O(2) quantum rotors on the square lattice with diagonals

Each site of the infinite square lattice with diagonals (both diagonals of every square are bonds) has a unit vector n with 2 components, whose squared angular momentum L² has levels l². A site has 4 side bonds and 4 diagonal bonds.
H = ½ Σ L_i² − (1/8) Σ_side n_i·n_j − (3/8) Σ_diagonal n_i·n_j.
Bound the ground-state energy per site, e.

Bounds are rounded outwards (lower ones down, upper ones up). Gaps come from the printed bounds.

Write the coupling as −n·γn, where the matrix γ has 1/16 on side bonds and 3/16 on diagonal bonds. Then −1 ≤ γ ≤ 1, and dropping L² gives e ≥ −1. Next give each bond the share |γ_ij| of its ends' kinetic energy. Its ground state is rotation invariant, and there it is |γ_ij| times the pendulum L² − 2 cos θ, with cos θ = n_i·n_j, which is tridiagonal on the zonal harmonics C_l, since cos θ C_l = ½(C_(l+1) + C_|l−1|). Its off-diagonal entries are negative, so putting any positive numbers in place of the C_l bounds it by the least ratio of a row's value to its C_l. Successive ratios C_l/C_(l−1) = 0.535, 0.202, 0.111, 1, 1, … give at least −1.072. The shares add up to ½ per site, so e ≥ −0.536.

Completing a square gives L_i² ≥ div F_i − F_i² for any tangent field F_i. For a matrix B = b(γ), let F_i be the part of (Bn)_i tangent to the sphere, and s = n_i·(Bn)_i. Then L_i² ≥ B_ii − s + s² − (Bn)_i², and s² − s ≥ −1/4. What is left of H is a quadratic form in unit vectors, which its extreme eigenvalue bounds, so
e ≥ ½ tr b − 1/8 − ½ max(b² + 2γ),
with the trace taken per site and the maximum over −1 ≤ γ ≤ 1. Closed walks, with steps u = 1/16 and v = 3/16, give tr γ² = 4u² + 4v² = 5/32, tr γ³ = 24u²v = 9/512, tr γ⁴ = 36u⁴ + 144u²v² + 36v⁴ = 531/8192, tr γ⁵ = 480u⁴v + 720u²v³ ≈ 0.0199 and tr γ⁶ = 400u⁶ + 4440u⁴v² + 3600u²v⁴ + 400v⁶ ≈ 0.0372, while tr γ = 0.
b = 1.152 − 0.868γ has tr b = 1.152 and b² + 2γ = 1.327104 + 0.000128γ + 0.753424γ² ≤ 2.0807, so e ≥ −0.590.
b = 1.409 − 0.812γ − 0.502γ² has tr b ≈ 1.33056 and b² + 2γ = 1.985281 − 0.288216γ − 0.755292γ² + 0.815248γ³ + 0.252004γ⁴ ≤ 2.0091, so e ≥ −0.465.
b = 1.415 − 0.716γ − 0.384γ² − 0.253γ³ has tr b ≈ 1.35055 and b² + 2γ = 2.002225 − 0.02628γ − 0.574064γ² − 0.166102γ³ + 0.509752γ⁴ + 0.194304γ⁵ + 0.064009γ⁶ ≤ 2.0039, so e ≥ −0.452.
The spherical model's b = √(2 − 2γ) has tr b ≥ 1.3767 by Gauss quadrature, so e ≥ −0.437, which is the spin-wave energy less 1/8.

From above, independent rotors with |ψ|² = exp(κ cos θ) have ⟨cos θ⟩ = m(κ) = I₁(κ)/I₀(κ) and energy (1/8)κm − m². At κ = 2.9, m = 0.8023 and e ≤ −0.352. The bound from a Jastrow state, |ψ|² = exp(−1.1 × potential energy), is only −0.082.

The table collects the lower bounds, by the degree of b. Gaps to −0.352 are relative to the best trial state's |e|, 0.352.
method | e ≥ | gap | seconds
single bonds | −0.536 | 52% | –
degree 1 | −0.590 | 68% | 0.005
degree 2 | −0.465 | 32% | 0.01
degree 3 | −0.452 | 28% | 0.01
degree 5 | −0.441 | 25% | 0.02
degree 8 | −0.438 | 24% | 0.06
square root | −0.437 | 24% | 0.1
So −0.437 ≤ e ≤ −0.352. Second-order perturbation theory gives −(2 × 1/64 + 2 × 9/64)/2 ≈ −0.156, above a trial state. Spin waves give −1 + 1/2 × 1.377 ≈ −0.31, above a trial state.

With the coupling scaled, and the better lower bound's gap relative to the size of the upper bound:
factor | e ≥ (bonds) | e ≥ (square root) | e ≤ | state | gap
1/8 | −0.01526 | −0.00547 | −0.00236 | Jastrow | 132%
1/4 | −0.0571 | −0.0309 | −0.0088 | Jastrow | 251%
1/2 | −0.190 | −0.139 | −0.070 | product | 99%
2 | −1.327 | −1.152 | −1.059 | product | 8.8%
4 | −3.037 | −2.749 | −2.647 | product | 3.9%
16 | −14.040 | −13.372 | −13.232 | product | 1.1%